Vibrational levels v = 0 to 4 of ²⁹Si²⁰⁹Bi

The ²Π state of ²⁹Si²⁰⁹Bi, not rotating and with electron spin ignored, is modelled in cm⁻¹ on the whole line by

H = −1.298 d²/dx² + V, V = 24790y² + 1800y³ − 800y⁴ − 1500y⁵ + 1200y⁶, y = 1 − e⁻ˣ < 1.

Here x = 1.4(r − 2.493) for a bond length r in Å, and the reduced mass 25.448 u gives the kinetic coefficient K = 1.298. V was fitted to CCSD(T)/def2-TZVPP energies from 2.24 to 2.81 Å (rms error 0.6 cm⁻¹ about its unrounded minimum) and made to keep a single well outside that range; the rounded numbers define H.

Enclose the eigenvalues E₀ < … < E₄. Could a single Morse curve have these 5 levels? All claims are about this model, not about experiment.

Bounds, including derived ones and any figure marked "at least", are rounded outwards (lower ones down, upper ones up). Unless stated otherwise, widths and differences come from the printed numbers.

A lower bound on E₄ from a trial function needs one on E₅ first. The Morse curve M = 24170(y + 0.0033)² − 9 lies under V, since V − M ≈ 8.737 − 159.5y + 620y² + 1800y³ − 800y⁴ − 1500y⁵ + 1200y⁶ is never negative for y ≤ 1 (Sturm's theorem). Its levels, 355.4156(v + ½) − 1.298(v + ½)² − 9, are lower bounds by the min–max principle: E₀ ≥ 168.3, E₁ ≥ 521.2, E₂ ≥ 871.4, E₃ ≥ 1219.0, E₄ ≥ 1564.0 and E₅ ≥ 1906.5.

As trial functions take φ_v = exp(−(137.7 − v)x − 138e⁻ˣ) L_v^(275.4 − 2v)(276e⁻ˣ), with L a Laguerre polynomial. They are the eigenfunctions of a Morse curve close to 24719(y + 0.00145)², and their mean energies ε and variances σ² are rational. Kato's inequalities, ε − σ²/(β − ε) ≤ E_v ≤ ε + σ²/(ε − α) for E_(v−1) ≤ α < ε < β ≤ E_(v+1), pass each level's best bound so far to its neighbour. Going down, the first step is 1589.4970 − 37.388/(1906.5 − 1589.4970) for E₄. Going up from E₀ ≤ 179.074, the first step is 535.3428 + 21.19/356.2688 for E₁.

v | ε | σ² | lower | upper
0 | 179.0735 | 10.86 | 179.043 | 179.074
1 | 535.3428 | 21.19 | 535.282 | 535.403
2 | 889.1716 | 18.57 | 889.118 | 889.225
3 | 1240.5573 | 19.31 | 1240.501 | 1240.613
4 | 1589.4970 | 37.388 | 1589.379 | 1589.605

Lehmann's method uses all functions at once: if (H − λ)(H − 1906.5) is negative on a j-dimensional space, at least j levels lie between λ and 1906.5, and as at most 5 lie below that, E_(5−j) > λ. Take exp(−(133.7 + k)x − 138e⁻ˣ) for k = 0, …, N − 1, which span φ₀ to φ₄ at N = 5. With Ritz values from above, the widths, in parts per million of the fundamental (356.3 cm⁻¹), are as follows. The first row is the table above, and the others are taken before rounding. Only the first row's time includes optimizing the exponents.

functions | E₀ | E₁ | E₂ | E₃ | E₄ | time
one each | 87 | 340 | 300 | 310 | 630 | 500 ms
N = 5 | 0.013 | 1.2 | 20 | 65 | 300 | 6 ms
N = 9 | <0.001 | <0.001 | <0.001 | <0.001 | 0.034 | 8 ms
N = 13 | <0.001 | <0.001 | <0.001 | <0.001 | <0.001 | 10 ms

Combining the same 5 functions divides the width by 6700 for E₀, and by 2.1 for E₄. For v = 1 and 2, ε is provably below E_v (by up to 0.0079), so the mean alone would have been a false upper bound. The best of these enclosures for ²⁹Si²⁰⁹Bi, rounded outwards, are:

v | E_v | E_v − 2E_(v−1) + E_(v−2)
0 | [179.04501, 179.04502] | –
1 | [535.34455, 535.34456] | –
2 | [889.17950, 889.17951] | [−2.46461, −2.46457]
3 | [1240.54967, 1240.54968] | [−2.46480, −2.46476]
4 | [1589.45478, 1589.45479] | [−2.46508, −2.46504]

A Morse spectrum has equal second differences, so these levels are not one. Extrapolating it from the lowest three gives 6E₂ − 8E₁ + 3E₀ for v = 4. That lies in [1589.45555, 1589.45572], and is too high by at least 0.00076 cm⁻¹.

Gaps and ratios use the printed bounds unless stated. Intermediate decimals and uncertified values are each rounded from full precision.